Consistent marginals for the spin-1 XY bond-alternating chain with a field along z and a Dzyaloshinskii–Moriya term

Each cell n ∈ ℤ has spins aₙ and bₙ of length 1 (ħ = 1), and

H = Σₙ [−aˣₙbˣₙ − 0.25 aʸₙbʸₙ − 0.5 bˣₙaˣₙ₊₁ − 0.125 bʸₙaʸₙ₊₁ − 2 (aᶻₙ + bᶻₙ) + 0.25 (aᶻₙbˣₙ − aˣₙbᶻₙ)].

Bound the ground-state energy per cell, e, by requiring a cluster's density matrix to look translation invariant.

Gaps and percentages come from the printed, rounded numbers, unless stated otherwise.

On the consecutive sites a₁, b₁, a₂, sharing each term equally among its copies gives

K = −aˣ₁bˣ₁ − (1/4) aʸ₁bʸ₁ − (1/2) bˣ₁aˣ₂ − (1/8) bʸ₁aʸ₂ − aᶻ₁ − aᶻ₂ − 2 bᶻ₁ + (1/4) (aᶻ₁bˣ₁ − aˣ₁bᶻ₁),

whose translates add up to H. The lowest of the 27 levels of K is −4.10321. So e ≥ −4.1033 (bounds are verified and rounded outwards). Averaged over translations, the true state has the same reduced density matrix (marginal) on a₁ and a₂, and minimizing ⟨K⟩ under that condition raises the bound to −4.0820. To see what matters, each row below requires one more operator to have the same mean on all its copies in the cluster. Each was picked for its gain and simplicity, from up to 13 tried at that step.

operator | copies' means in the previous optimal density matrix | e ≥ | part of the full gain so far | lost if only this row is dropped (from unrounded values)
aᶻₙ | 0.949, 0.992 | −4.0906 | 60% | 2%
aˣₙ | 0.09, −0.12 | −4.0829 | 96% | 39%
(aᶻₙ)² | 0.981, 0.985 | −4.0820 | 100% | 4%

The multipliers of these conditions add terms that cancel between translates. Rounded, they give the certificate

K′ = −aˣ₁bˣ₁ − 0.25 aʸ₁bʸ₁ − 0.5 bˣ₁aˣ₂ − 0.125 bʸ₁aʸ₂ − 1.4 aᶻ₁ − 0.6 aᶻ₂ − 2 bᶻ₁ + 0.25 (aᶻ₁bˣ₁ − aˣ₁bᶻ₁) + 0.05 aˣ₁ − 0.05 aˣ₂ − 0.55 (aᶻ₁)² + 0.55 (aᶻ₂)².

The lowest of the 27 levels of K′ is −4.08211. So e ≥ −4.0822. The last row's −4.0820 uses the multipliers before rounding, in a separate certificate.

On a₁…b₂, equal shares give −4.0832, and equal marginals on a₁b₁ and a₂b₂ give −4.0721.

operator | copies' means in the previous optimal density matrix | e ≥ | part of the full gain so far | lost if only this row is dropped (from unrounded values)
aᶻₙ | 0.980, 0.970 | −4.0824 | 7% | 4%
aˣₙ | 0.124, 0.047 | −4.0804 | 25% | 81%
aˣₙbˣₙ | 0.138, 0.093 | −4.0756 | 68% | 2%
(aᶻₙ)² | 0.985, 0.978 | −4.0743 | 80% | 1%
(bᶻₙ)² | 0.979, 0.984 | −4.0737 | 86% | 17%
aᶻₙbˣₙ − aˣₙbᶻₙ | −0.145, −0.192 | −4.0723 | 98% | 10%
aʸₙbʸₙ | −0.099, −0.101 | −4.0722 | 99% | 0.8%

Rounded, the multipliers of these conditions give

K″ = −0.335 aˣ₁bˣ₁ − 0.665 aˣ₂bˣ₂ − 0.042 aʸ₁bʸ₁ − 0.208 aʸ₂bʸ₂ − 0.5 bˣ₁aˣ₂ − 0.125 bʸ₁aʸ₂ − 0.412 aᶻ₁ − 1.588 aᶻ₂ − bᶻ₁ − bᶻ₂ + 0.17 (aᶻ₁bˣ₁ − aˣ₁bᶻ₁) + 0.08 (aᶻ₂bˣ₂ − aˣ₂bᶻ₂) + 0.157 aˣ₁ − 0.157 aˣ₂ + 0.399 (aᶻ₁)² − 0.399 (aᶻ₂)² − 0.617 (bᶻ₁)² + 0.617 (bᶻ₂)².

The lowest of the 81 levels of K″ is −4.07221. So e ≥ −4.0723. The last row's −4.0722 uses the multipliers before rounding, and the full −4.0721 uses all the conditions, in separate certificates.

Matrix-product states of bond dimension χ give e ≤ −4.06925 (χ = 2) and −4.06947 (χ = 4 to 32). The best product state found has −4.01775, so the correlation energy is about 0.05172. The table's three lower bounds impose no condition, equal means for the terms of H, and equal marginals. The gap from the third to −4.06947 is given relative to the correlation energy.

best cluster tried of each length | states | no condition | terms of H | marginals | gap | time
a₁b₁a₂ | 27 | −4.1033 | −4.0906 | −4.0820 | 24% | 0.3 s
a₁…b₂ | 81 | −4.0832 | −4.082 | −4.0721 | 5.1% | 0.05 s
a₁…a₃ | 243 | −4.089 | −4.0753 | −4.07003 | 1.1% | 1 s

Hence −4.07003 ≤ e ≤ −4.06947. The lower bound comes from the marginals on a₁…a₃, by a separate certificate that is not printed. On a₁…a₃, operators outside H close 90% of the gap left at −4.0753.

uncertified mean (a selection) | optimum on 3 spins | on 5 | trial state
aˣₙbˣₙ | 0.116 | 0.108 | 0.106
aʸₙbʸₙ | −0.099 | −0.099 | −0.099
bˣₙaˣₙ₊₁ | 0.116 | 0.059 | 0.055
bʸₙaʸₙ₊₁ | −0.099 | −0.050 | −0.049
aᶻₙ | 0.981 | 0.981 | 0.981
bᶻₙ | 0.971 | 0.981 | 0.981
aᶻₙbˣₙ − aˣₙbᶻₙ | −0.164 | −0.165 | −0.165
aˣₙ | 0.073 | 0.074 | 0.074

The optimum has entropy under 0.01 bits on a₁b₁a₂ but 0.11 on a₁, a drop that no translation-invariant state can have. On a₁…a₃ the drop is 0.064 bits.

With coefficient g on O = aᶻₙbˣₙ − aˣₙbᶻₙ, equal marginals within a₁…a₃ and freshly optimized trial states with χ ≤ 16 give:

g | e ≥ | e ≤ | product state | gap | ⟨O⟩ at the optimum | in the trial state
0.125 | −4.05454 | −4.05399 | −4.00446 | 1.1% | −0.083 | −0.083
0.25 | −4.07003 | −4.06947 | −4.01775 | 1.1% | −0.165 | −0.165
0.375 | −4.09566 | −4.09509 | −4.03967 | 1.0% | −0.245 | −0.245
0.5 | −4.13118 | −4.13060 | −4.06984 | 0.95% | −0.323 | −0.323
0.75 | −4.23038 | −4.22977 | −4.15313 | 0.80% | −0.468 | −0.468